The curvature of the energy in N for hard-core bosons on the complete bipartite graph of 3 + 4 sites

The bonds ⟨ij⟩ are 1–4, 1–5, 1–6, 1–7, 2–4, 2–5, 2–6, 2–7, 3–4, 3–5, 3–6, 3–7. N bosons, at most one to a site, have H = Σ [V nᵢnⱼ − t(bᵢ†bⱼ + bⱼ†bᵢ)]. With E(N) the lowest eigenvalue, is G = E(N + 1) + E(N − 1) − 2E(N) positive?
  (a) N = 4; t = 3; V = 1
  (b) N = 4; t = 2; V = 1

Bounds are rounded outwards (lower ones down, upper ones up). Percentages come from the rounded numbers as printed.

(a) Take N = 3. No off-diagonal element is positive, so by Perron–Frobenius some ground state is nonnegative and has every symmetry. Up to the site permutations (4 5 6 7), (1 2), (1 3) and (4 5), the amplitudes (with their weights) are ψ₁ on 1110000 (1), ψ₂ on 1101000 (12), ψ₃ on 1001100 (18), ψ₄ on 0001110 (4). The weight w counts the configurations that share an amplitude. H is symmetric for the squared norm Σ wψ², and ⟨H⟩ = Σ wψ(Hψ)/Σ wψ². On the amplitudes, H acts as
  (Hψ)₁ = −36ψ₂
  (Hψ)₂ = −3ψ₁ + 2ψ₂ − 18ψ₃
  (Hψ)₃ = −12ψ₂ + 2ψ₃ − 6ψ₄
  (Hψ)₄ = −27ψ₃
For any positive ψ, the lowest level is a weighted average of the entry-by-entry ratios Hψ/ψ, as the overlap of ψ with that nonnegative ground state shows. So the least ratio is a lower bound (Barta), while ⟨H⟩ is an upper bound. ψ = (17, 9, 8, 11) gives Hψ = (−324, −177, −158, −216), with ratios of about −19.06, −19.67, −19.75, −19.64. The least gives E(3) ≥ −79/4 = −19.75, and ⟨H⟩ = (−5508 − 19116 − 22752 − 9504)/(289 + 972 + 1152 + 484) ≤ −19.6341.

Take N = 4. The amplitudes (with their weights) are ψ₁ on 1111000 (4), ψ₂ on 1101100 (18), ψ₃ on 1001110 (12), ψ₄ on 0001111 (1). Now
  (Hψ)₁ = 3ψ₁ − 27ψ₂
  (Hψ)₂ = −6ψ₁ + 4ψ₂ − 12ψ₃
  (Hψ)₃ = −18ψ₂ + 3ψ₃ − 3ψ₄
  (Hψ)₄ = −36ψ₃
ψ = (21, 16, 19, 38) gives Hψ = (−369, −290, −345, −684), with ratios of about −17.57, −18.125, −18.16, −18. The least gives E(4) ≥ −345/19 ≥ −18.1579, and ⟨H⟩ = (−30996 − 83520 − 78660 − 25992)/(1764 + 4608 + 4332 + 1444) ≤ −18.0414.

Take N = 5. The amplitudes (with their weights) are ψ₁ on 1111100 (6), ψ₂ on 1101110 (12), ψ₃ on 1001111 (3). Now
  (Hψ)₁ = 6ψ₁ − 18ψ₂
  (Hψ)₂ = −9ψ₁ + 6ψ₂ − 6ψ₃
  (Hψ)₃ = −24ψ₂ + 4ψ₃
ψ = (2, 2, 3) gives Hψ = (−24, −24, −36), and the ratios are all equal, so E(5) = −12.

Hence G ≥ −12 − 19.75 − 2·(−18.0414) = 4.3328 and G ≤ −12 − 19.6341 − 2·(−18.1579) = 4.6817, a range of 7.8% of the uncertified numerical value 4.450. So G > 0, and at any chemical potential μ strictly between 1.7086 and 6.0414, E − μN is lower at N = 4 than at 3 or 5.

(b) Take N = 3. Up to the site permutations (4 5 6 7), (1 2), (1 3) and (4 5), the amplitudes (with their weights) are ψ₁ on 1110000 (1), ψ₂ on 1101000 (12), ψ₃ on 1001100 (18), ψ₄ on 0001110 (4). Now
  (Hψ)₁ = −24ψ₂
  (Hψ)₂ = −2ψ₁ + 2ψ₂ − 12ψ₃
  (Hψ)₃ = −8ψ₂ + 2ψ₃ − 4ψ₄
  (Hψ)₄ = −18ψ₃
ψ = (19, 10, 9, 13) gives Hψ = (−240, −126, −114, −162), with ratios of about −12.63, −12.6, −12.67, −12.46. The least gives E(3) ≥ −38/3 ≥ −12.6667, and ⟨H⟩ = (−4560 − 15120 − 18468 − 8424)/(361 + 1200 + 1458 + 676) ≤ −12.6040.

Take N = 4. The amplitudes (with their weights) are ψ₁ on 1111000 (4), ψ₂ on 1101100 (18), ψ₃ on 1001110 (12), ψ₄ on 0001111 (1). Now
  (Hψ)₁ = 3ψ₁ − 18ψ₂
  (Hψ)₂ = −4ψ₁ + 4ψ₂ − 8ψ₃
  (Hψ)₃ = −12ψ₂ + 3ψ₃ − 2ψ₄
  (Hψ)₄ = −24ψ₃
ψ = (17, 13, 16, 35) gives Hψ = (−183, −144, −178, −384), with ratios of about −10.76, −11.08, −11.125, −10.97. The least gives E(4) ≥ −89/8 = −11.125, and ⟨H⟩ = (−12444 − 33696 − 34176 − 13440)/(1156 + 3042 + 3072 + 1225) ≤ −11.0366.

Take N = 5. The amplitudes (with their weights) are ψ₁ on 1111100 (6), ψ₂ on 1101110 (12), ψ₃ on 1001111 (3). Now
  (Hψ)₁ = 6ψ₁ − 12ψ₂
  (Hψ)₂ = −6ψ₁ + 6ψ₂ − 4ψ₃
  (Hψ)₃ = −16ψ₂ + 4ψ₃
ψ = (16, 16, 25) gives Hψ = (−96, −100, −156), with ratios −6, −6.25, −6.24. The least gives E(5) ≥ −25/4 = −6.25, and ⟨H⟩ = (−9216 − 19200 − 11700)/(1536 + 3072 + 1875) ≤ −6.1878.

Hence G ≥ −6.25 − 12.6667 − 2·(−11.0366) = 3.1565 and G ≤ −6.1878 − 12.604 − 2·(−11.125) = 3.4582, a range of 9.2% of the numerical value 3.282. So G > 0, and at any chemical potential μ strictly between 1.6301 and 4.7866, E − μN is lower at N = 4 than at 3 or 5.